Do the charges −1, −1.1 and 1.2 bind at masses 1, 1/2 and 0.1?

In the 3D continuum (ħ = 1), three particles with masses 1, 1/2 and 0.1 and charges −1, −1.1 and 1.2 have
H = p₁²/2 + p₂² + 5p₃² + 1.1/r₁₂ − 1.2/r₁₃ − 1.32/r₂₃.
E is the bottom of the spectrum at zero total momentum.

Final and intermediate bounds are rounded outwards (lower ones down, upper ones up), with their coefficients rounded in the safe direction. Percentages come from the printed numbers.

1. The threshold. The atom 13 has reduced mass 1/11 and energy −18/275 and the atom 23 has reduced mass 1/12 and energy −0.0726, so binding means E < −0.0726. Far away, particle 1 feels −1/(10r), which guarantees some binding but not how much.

2. One exponential. Any state's mean energy bounds E from above. Put r₁₂ = x + y, r₁₃ = x + z, r₂₃ = y + z, with volume r₁₂r₁₃r₂₃ dx dy dz. For the weight exp(−αx − βy − γz), let Π = αβγ. In units of 1/Π³, the overlap (the integral of 1) is 2(α + β + γ)(αβ + αγ + βγ) − 4Π, and the integral of 1/r₁₂ is 2α²β² + (α + β + γ)Π. By parts, ψ = e^(−F) has ⟨p²⟩ = ⟨∇²F⟩/2. Between two exponentials with exponents a, b and a′, b′ at a particle, its p² gives (a + b)(a′ + b′) − (ab′ + a′b)(1 − cos θ), with θ the angle there, and the integral of 1 − cos θ₁ is 4α²(β + γ). Take ψ = exp(−r₁₂/2 − 2r₁₃ − 4r₂₃).
ψ² has (α, β, γ) = (5, 9, 12), Π = 540 and overlap 2·26·213 − 4·540 = 8916. 1/r₁₂ gives 2·45² + 14040 = 18090, 1/r₁₃ gives 2·60² + 14040 = 21240 and 1/r₂₃ gives 2·108² + 14040 = 37368.
Then p₁² gives (1/2)·18090 + 2·21240 = 51525, p₂² gives (1/2)·18090 + 4·37368 = 158517 and p₃² gives 2·21240 + 4·37368 = 191952. The kinetic energy is (1/2)·51525 + 158517 + 5·191952 = 2288079/2 and the net attraction is −1.1·18090 + 1.2·21240 + 1.32·37368 = 54914.76.
Multiplying the exponents by λ gives ⟨H⟩ ≤ 128.32λ² − 6.1591λ. At λ ≈ 0.02400, E ≤ −6.1591²/(4·128.32) ≤ −0.07390. That is 1.8% below −0.0726.

3. Two exponentials. Take ψ = φ + 0.8χ, with φ = exp(−r₁₂ − 2r₁₃ − 8r₂₃) and χ = exp(−r₁₂ − 8r₁₃ − 2r₂₃).
φ² has (α, β, γ) = (6, 18, 20), Π = 2160 and overlap 2·44·588 − 4·2160 = 43104. 1/r₁₂ gives 2·108² + 95040 = 118368, 1/r₁₃ gives 2·120² + 95040 = 123840 and 1/r₂₃ gives 2·360² + 95040 = 354240.
Then p₁² gives 118368 + 2·123840 = 366048, p₂² gives 118368 + 8·354240 = 2952288 and p₃² gives 2·123840 + 8·354240 = 3081600. The kinetic energy is (1/2)·366048 + 2952288 + 5·3081600 = 18543312 and the net attraction is −1.1·118368 + 1.2·123840 + 1.32·354240 = 486000.
φχ has (α, β, γ) = (12, 12, 20), Π = 2880 and overlap 2·44·624 − 4·2880 = 43392. 1/r₁₂ gives 2·144² + 126720 = 168192, 1/r₁₃ gives 2·240² + 126720 = 241920 and 1/r₂₃ gives 2·240² + 126720 = 241920. The three 1 − cos θ give 18432, 18432 and 38400.
Then p₁² gives 27·43392 − 10·18432 = 987264, p₂² gives 27·43392 − 10·18432 = 987264 and p₃² gives 100·43392 − 68·38400 = 1728000. The kinetic energy is (1/2)·987264 + 987264 + 5·1728000 = 10120896 and the net attraction is −1.1·168192 + 1.2·241920 + 1.32·241920 = 424627.2.
χ² has (α, β, γ) = (18, 6, 20), Π = 2160 and overlap 2·44·588 − 4·2160 = 43104. 1/r₁₂ gives 2·108² + 95040 = 118368, 1/r₁₃ gives 2·360² + 95040 = 354240 and 1/r₂₃ gives 2·120² + 95040 = 123840.
Then p₁² gives 118368 + 8·354240 = 2952288, p₂² gives 118368 + 2·123840 = 366048 and p₃² gives 8·354240 + 2·123840 = 3081600. The kinetic energy is (1/2)·2952288 + 366048 + 5·3081600 = 17250192 and the net attraction is −1.1·118368 + 1.2·354240 + 1.32·123840 = 458352.
Relative to φ², the other two have the weights 1.6·(3/4)³ = 0.675 and 0.64·1³ = 0.64. The sums are about 99980.2 for the norm, 36415000 for the kinetic energy and 1065970 for the attraction.
Multiplying the exponents by λ gives ⟨H⟩ ≤ 364.23λ² − 10.661λ. At λ ≈ 0.01463, E ≤ −10.661²/(4·364.23) ≤ −0.07801.

Result: E ≤ −0.07801. The system is bound by at least 0.07801 − 0.0726 = 0.00541, or about 7.5% of the atom's binding energy. A large basis gives −0.08259 (uncertified), so the proof finds about 54% of the binding.
Step 3's state has ⟨1/r₁₂⟩ ≤ 0.0451, ⟨1/r₁₃⟩ ≈ 0.0752 and ⟨1/r₂₃⟩ ≈ 0.0873. So it stays below −0.0726 while the coefficient of 1/r₁₂ is under 1.1 + 0.00541/0.0451 ≥ 1.21.

Second case. Three particles with masses 1, 1/2 and 0.1 and charges −1, −1.2 and 1.2 have
H = p₁²/2 + p₂² + 5p₃² + 1.2/r₁₂ − 1.2/r₁₃ − 1.44/r₂₃.

1. The threshold. The atom 13 has reduced mass 1/11 and energy −18/275 and the atom 23 has reduced mass 1/12 and energy −0.0864, so binding means E < −0.0864.

2. One exponential. Take ψ = exp(−r₁₂/2 − 13r₂₃/2).
ψ² has (α, β, γ) = (1, 14, 13), Π = 182 and overlap 2·28·209 − 4·182 = 10976. 1/r₁₂ gives 2·14² + 5096 = 5488, 1/r₁₃ gives 2·13² + 5096 = 5434 and 1/r₂₃ gives 2·182² + 5096 = 71344.
Then p₁² gives (1/2)·5488 = 2744, p₂² gives (1/2)·5488 + (13/2)·71344 = 466480 and p₃² gives (13/2)·71344 = 463736. The kinetic energy is (1/2)·2744 + 466480 + 5·463736 = 2786532 and the net attraction is −1.2·5488 + 1.2·5434 + 1.44·71344 = 102670.56.
Multiplying the exponents by λ gives ⟨H⟩ ≤ 253.88λ² − 9.3540λ. At λ ≈ 0.01842, E ≤ −9.3540²/(4·253.88) ≤ −0.08616. That is 0.28% above −0.0864.

3. Two exponentials. Take ψ = φ + 0.9χ, with φ = exp(−10r₁₃ − 5r₂₃) and χ = exp(−r₁₂ − r₁₃ − 10r₂₃).
φ² has (α, β, γ) = (20, 10, 30), Π = 6000 and overlap 2·60·1100 − 4·6000 = 108000. 1/r₁₂ gives 2·200² + 360000 = 440000, 1/r₁₃ gives 2·600² + 360000 = 1080000 and 1/r₂₃ gives 2·300² + 360000 = 540000.
Then p₁² gives 10·1080000 = 10800000, p₂² gives 5·540000 = 2700000 and p₃² gives 10·1080000 + 5·540000 = 13500000. The kinetic energy is (1/2)·10800000 + 2700000 + 5·13500000 = 75600000 and the net attraction is −1.2·440000 + 1.2·1080000 + 1.44·540000 = 1545600.
φχ has (α, β, γ) = (12, 16, 26), Π = 4992 and overlap 2·54·920 − 4·4992 = 79392. 1/r₁₂ gives 2·192² + 269568 = 343296, 1/r₁₃ gives 2·312² + 269568 = 464256 and 1/r₂₃ gives 2·416² + 269568 = 615680. The three 1 − cos θ give 24192, 38912 and 75712.
Then p₁² gives 20·79392 − 10·24192 = 1345920, p₂² gives 55·79392 − 5·38912 = 4172000 and p₃² gives 165·79392 − 105·75712 = 5149920. The kinetic energy is (1/2)·1345920 + 4172000 + 5·5149920 = 30594560 and the net attraction is −1.2·343296 + 1.2·464256 + 1.44·615680 = 1031731.2.
χ² has (α, β, γ) = (4, 22, 22), Π = 1936 and overlap 2·48·660 − 4·1936 = 55616. 1/r₁₂ gives 2·88² + 92928 = 108416, 1/r₁₃ gives 2·88² + 92928 = 108416 and 1/r₂₃ gives 2·484² + 92928 = 561440.
Then p₁² gives 108416 + 108416 = 216832, p₂² gives 108416 + 10·561440 = 5722816 and p₃² gives 108416 + 10·561440 = 5722816. The kinetic energy is (1/2)·216832 + 5722816 + 5·5722816 = 34445312 and the net attraction is −1.2·108416 + 1.2·108416 + 1.44·561440 = 808473.6.
Relative to φ², the other two have the weights 1.8·(125/104)³ ≈ 3.125378 and 0.81·(375/121)³ ≈ 24.11142. The sums are about 1697110 for the norm, 1001740000 for the kinetic energy and 24263600 for the attraction.
Multiplying the exponents by λ gives ⟨H⟩ ≤ 590.27λ² − 14.297λ. At λ ≈ 0.01211, E ≤ −14.297²/(4·590.27) ≤ −0.08657.

Result: E ≤ −0.08657. The system is bound by at least 0.08657 − 0.0864 = 0.00017, or about 0.20% of the atom's binding energy, which step 2's state missed. A large basis gives −0.08947 (uncertified), so the proof finds about 5.5% of the binding.
Step 3's state has ⟨1/r₁₂⟩ ≤ 0.0295, ⟨1/r₁₃⟩ ≈ 0.0367 and ⟨1/r₂₃⟩ ≈ 0.114. So it stays below −0.0864 while the coefficient of 1/r₁₂ is under 1.2 + 0.00017/0.0295 ≥ 1.2057.